Zero-point energy of ¹⁶O¹⁹F⁺ from local energies

The ³Σ⁻ state of ¹⁶O¹⁹F⁺, not rotating and with electron spin ignored, is modelled in cm⁻¹ on the whole line by

H = −11.18 d²/dx² + V, V = 44210y² + 900y³ + 2200y⁴, y = 1 − e⁻ˣ < 1.

Here x = 2.4(r − 1.228) for a bond length r in Å, and the reduced mass 8.6839 u gives the kinetic coefficient K = 11.18. V was fitted to B3LYP/def2-TZVPP energies from 1.05 to 1.55 Å (rms error 20 cm⁻¹ about its unrounded minimum) and made to keep a single well outside that range; the rounded numbers define H.

Enclose the lowest eigenvalue E₀, and test the spectroscopic formulas for ¹⁶O¹⁹F⁺ against it. All claims are about this model, not about experiment.

Bounds, including any figure marked "at least", are rounded outwards (lower ones down, upper ones up). Slacks and percentages come from the printed numbers.

Expanding, V = 44210(x² − 0.9796x³ + 0.6026x⁴ + …). Perturbation theory then gives levels Y₀₀ + ωₑ(v + ½) − ωₑxₑ(v + ½)², with ωₑ = 2√(11.18·44210) = 1406.08364, ωₑxₑ = 10.01278 and Dunham's constant Y₀₀ = 0.17917.

A Morse curve D(y − η)² has levels (2v + 1)√(KD)(1 − η) − K(v + ½)². With D = 44160 and η = −0.0001, V minus that curve is about −0.0004416 − 8.832y + 50y² + 900y³ + 2200y⁴, which is at least −0.22 (lowest at y = 0.040). So

E₀ ≥ √(11.18·44160)·1.0001 − 11.18/4 − 0.22 ≥ 699.6.

For A = d/dx + W(y), H = K A†A + U with U = V − KW² + K(1 − y)dW/dy, so E₀ ≥ min U. A linear W repeats the Morse comparison. A term wy² in W would cancel the 900y³ at w ≈ 0.640, and keeps U bounded below for |w| < √(2200/11.18) = 14.0. Take

W = −0.48984 + 62.9y + 0.64y²,
U ≈ 700.539 + 0.02093y − 29.96y² − 0.1242y³ + 2195y⁴.

U has minima 700.436 at y = −0.083 and 700.439 at y = 0.082, so E₀ ≥ 700.43. That removes 74% of the Morse bound's slack. It is still 0.29 under the best upper bound below, 700.715277. In an uncertified grid solution the discarded K⟨A†A⟩ accounts for 0.00034 cm⁻¹, and the rest is the mean of U above the bound.

From above, take φ = exp(−62.51x − 63e⁻ˣ). Integrating by parts, 126⟨yⁿ⁺¹⟩ = (0.98 − n)⟨yⁿ⟩ + n⟨yⁿ⁻¹⟩, so ⟨y⟩ = 0.007778, ⟨y²⟩ = 0.00793527337, ⟨y³⟩ = 5.9219×10⁻⁵ and ⟨y⁴⟩ = 0.000187986. The kinetic energy is 11.18·62.51/2, and

E₀ ≤ ⟨H⟩ ≈ 349.430900 + 350.818436 + 0.053297 + 0.413569, at most 700.71621.

The local energy Hφ/φ ≈ 701.66 − 14.09y − 163.4y² + 900y³ + 2200y⁴ has variance σ² = 3.2812. Also V ≥ 44200(y + 0.0002)² − 1, which puts E₁ above 2083. Temple's inequality, E₀ ≥ ⟨H⟩ − σ²/(E₁ − ⟨H⟩), then lowers ⟨H⟩ by 3.2812/(2083 − 700.71621) ≈ 0.002374, to E₀ ≥ 700.71382.

Now multiply φ by a polynomial F(y). Any positive ψ gives Barta's bound E₀ ≥ min Hψ/ψ, which is the factorization with W = −ψ′/ψ; a linear program chooses F for it. Temple's bound uses the F of lowest energy (Ritz's). Each slack is the distance below 700.715277, relative to the anharmonic shift |E₀ − ωₑ/2| = 2.33.

degree ≤ | Barta | slack | Temple | slack | Ritz (upper) | time
0 | 679.8 | 898% | 700.71382 | 0.063% | 700.71621 | 200 ms
2 | 699.98 | 32% | 700.71438 | 0.038% | 700.71575 | 400 ms
4 | 700.34 | 16% | 700.715259 | 0.00077% | 700.715282 | 400 ms
6 | 700.7056 | 0.42% | 700.715276 | 4.3×10⁻⁵% | 700.715277 | 600 ms
8 | 700.71458 | 0.030% | 700.715276 | 4.3×10⁻⁵% | 700.715277 | 1.3 s

Barta's certificate for degree ≤ 6 is F = 1 + 0.000259y + 0.04246y² − 0.17693y³ − 0.523y⁴ − 0.374y⁵ + 0.032y⁶. Its local energy dips to 700.70584 at y = −0.182, 700.70562 at y = −0.021 and 700.70566 at y = 0.127, while φ has an rms width of 0.089 in y. Sturm's theorem shows that neither F nor (H − 700.7056)(Fφ)/φ has a root with y ≤ 1.

Barta's bound passes Temple's for φ alone at degree 8. For ¹⁶O¹⁹F⁺ the best enclosure is 700.715276 ≤ E₀ ≤ 700.715277 cm⁻¹. Hence ωₑ/2 = 703.04 is too high by at least 2.3, ωₑ/2 − ωₑxₑ/4 = 700.539 is too low by at least 0.17 and ωₑ/2 − ωₑxₑ/4 + Y₀₀ = 700.71780 is too high by at least 0.0025.

Gaps and ratios use the printed bounds unless stated. Intermediate decimals and uncertified values are each rounded from full precision, but the tested formulas use the printed constants. The final lower bound is the table's at degree 6, and the worked certificates are lower rungs.